Closed-walk bounds for the Γ-matrix Kitaev model on a four-coordinated tetragonal net, K = (3, 1)

Spins 3/2, each with five anticommuting Hermitian matrices Γ that square to 1, sit on an infinite four-coordinated tetragonal net. Its 3D cell has eight sites (A1 to A8), and A2(0,0,1) is A2 shifted by (0,0,1) cells. Each cell's 16 bonds form two symmetry classes:
class 1, K₁ = 3: A1–A2, A1–A2(0,0,1), A3–A4, A3–A4(0,0,−1), A5–A8, A5–A8(0,0,−1), A6–A7, A6–A7(0,0,1) (making chains)
class 2, K₂ = 1: A1–A3, A1–A8(−1,0,−1), A2–A4(0,1,−2), A2–A5, A3–A7(−1,−1,1), A4–A6(0,−1,−1), A5–A6, A7–A8(0,1,1) (making chains)
A site uses a different Γ for each of its bonds in H = Σ K ΓᵢΓⱼ. Bound the ground-state energy per site, e, without assuming a flux sector.

Bounds are rounded outwards (lower ones down, upper ones up), and any percentage after “over” down. Gaps come from the printed bounds.

Kitaev's mapping turns H into free Majorana fermions with conserved bond signs uᵢⱼ = −uⱼᵢ = ±1. For the best signs, e = −⟨|ε|⟩/2, averaged over the eigenvalues ε of Mᵢⱼ = iKuᵢⱼ. Row sums show |ε| ≤ 8. The moments μₙ = ⟨εⁿ⟩ count closed walks, and odd loops cancel against their reverses. Let w₁, w₂, w₃, w₄ be the mean product of iu around these loops, from −1 (π flux) to 1:
w₁: A1–A2–A5–A8–A5(0,0,1)–A2(0,0,1), eight hexagons a cell
w₂: A1–A2–A5–A8–A7(0,−1,−1)–A6(0,−1,−1)–A4–A3, eight octagons a cell
w₃: A1–A2–A5–A6–A7(0,0,1)–A6(0,0,1)–A5(0,0,1)–A2(0,0,1), eight octagons a cell
w₄: A1–A2–A5–A8–A7(0,−1,−1)–A6(0,−1,−2)–A4(0,0,−1)–A3, four octagons a cell
With ΣK² = 20 at A1,
  μ₂ = 20
  μ₄ = 636
  μ₆ = 23240 + 972w₁
  μ₈ = 912364 + 106272w₁ + 1296w₂ + 1296w₃ + 648w₄
  μ₁₀ = 37467000 + 8014140w₁ + 194400w₂ + 194400w₃ + 97200w₄ + 293400v
where −1 ≤ v ≤ 1 averages the 112 further loops a cell that 10 steps can trace.

Cauchy–Schwarz gives e ≥ −√μ₂/2 ≥ −2.2361. An even polynomial that touches t = |ε| from above at 3 and 6 uses more:
  32076 + 6075t² − 108t⁴ + t⁶ − 26244t = (t − 3)²(t − 6)²(99 + 18t + t²) ≥ 0.
Averaging gives 26244⟨|ε|⟩ ≤ 108128 + 972w₁, which is at most 109100, at w₁ = 1. So e ≥ −27275/13122 > −2.0786.

For a trial sector, take u = 1 along each bond as listed, but −1 on A3–A7(−1,−1,1), repeated in every cell. Then w₁ = 1, w₂ = −1, w₃ = 1 and w₄ = −1, and this sector has μ₄ = 636 and μ₆ = 24212. Hölder's inequality gives e ≤ −√(μ₂³/μ₄)/2 ≤ −1.7733, and polynomials under |ε| of degree 8, 12 and 32 give −1.9340, −1.9818 and −2.0261. An uncertified band sum is −2.0301.

Any even polynomial above |ε| on [0, 8] bounds e from below once every loop is given its worst flux. A linear program picks one of each degree, and Sturm's theorem checks it. The last two columns describe the uncertified optimum, and like the gap they use the loop relations.
degree | loop types | e ≥ | with loop relations | relative gap to −2.0261 | touches at t | w₁, w₂, w₃, w₄
2 | 0 | −2.2361 | −2.2361 | 10% | 4.5 | –
4 | 0 | −2.1397 | −2.1397 | 5.6% | 3.8, 8.0 | –
6 | 1 | −2.0760 | −2.0760 | 2.5% | 2.9, 6.3 | 1
8 | 4 | −2.0616 | −2.0606 | 1.7% | 2.6, 5.9, 8.0 | 1, −1, 1, −1
10 | 15 | −2.0482 | −2.0463 | 1.0% | 2.1, 5.0, 7.0 | 1, −0.50, 1, −0.50
12 | 57 | −2.0460 | −2.0418 | 0.77% | 1.9, 4.7, 6.7, 8.0 | 1, −1, 1, −1
14 | 329 | −2.0444 | −2.0370 | 0.54% | 1.7, 4.1, 6.0, 7.3 | 1, −1, 1, −1
Two loops of type 1 merge into one of type 3, whose sign is their product. That relation requires 2w₁ − w₃ ≤ 1. Without the relations, the optimum at degree 8 has w₁ = 1 and w₃ = −1, which makes the left side 3.

The best lower bound is the table's entry for degree 14 with loop relations, from a separate polynomial that isn't printed. So −2.0370 ≤ e ≤ −2.0261. At degree 14 with the loop relations, w₁ ≤ 0.37 would force e ≥ −2.0259, so over 68% of those hexagons have zero flux; and w₃ ≤ −0.26 would force e ≥ −2.0259, so over 37% of those octagons have zero flux. The 0.0109 between the bounds is too wide for this energy argument to fix the sign of w₂ or w₃. Only w₁, w₂ and w₃ were tested in this way.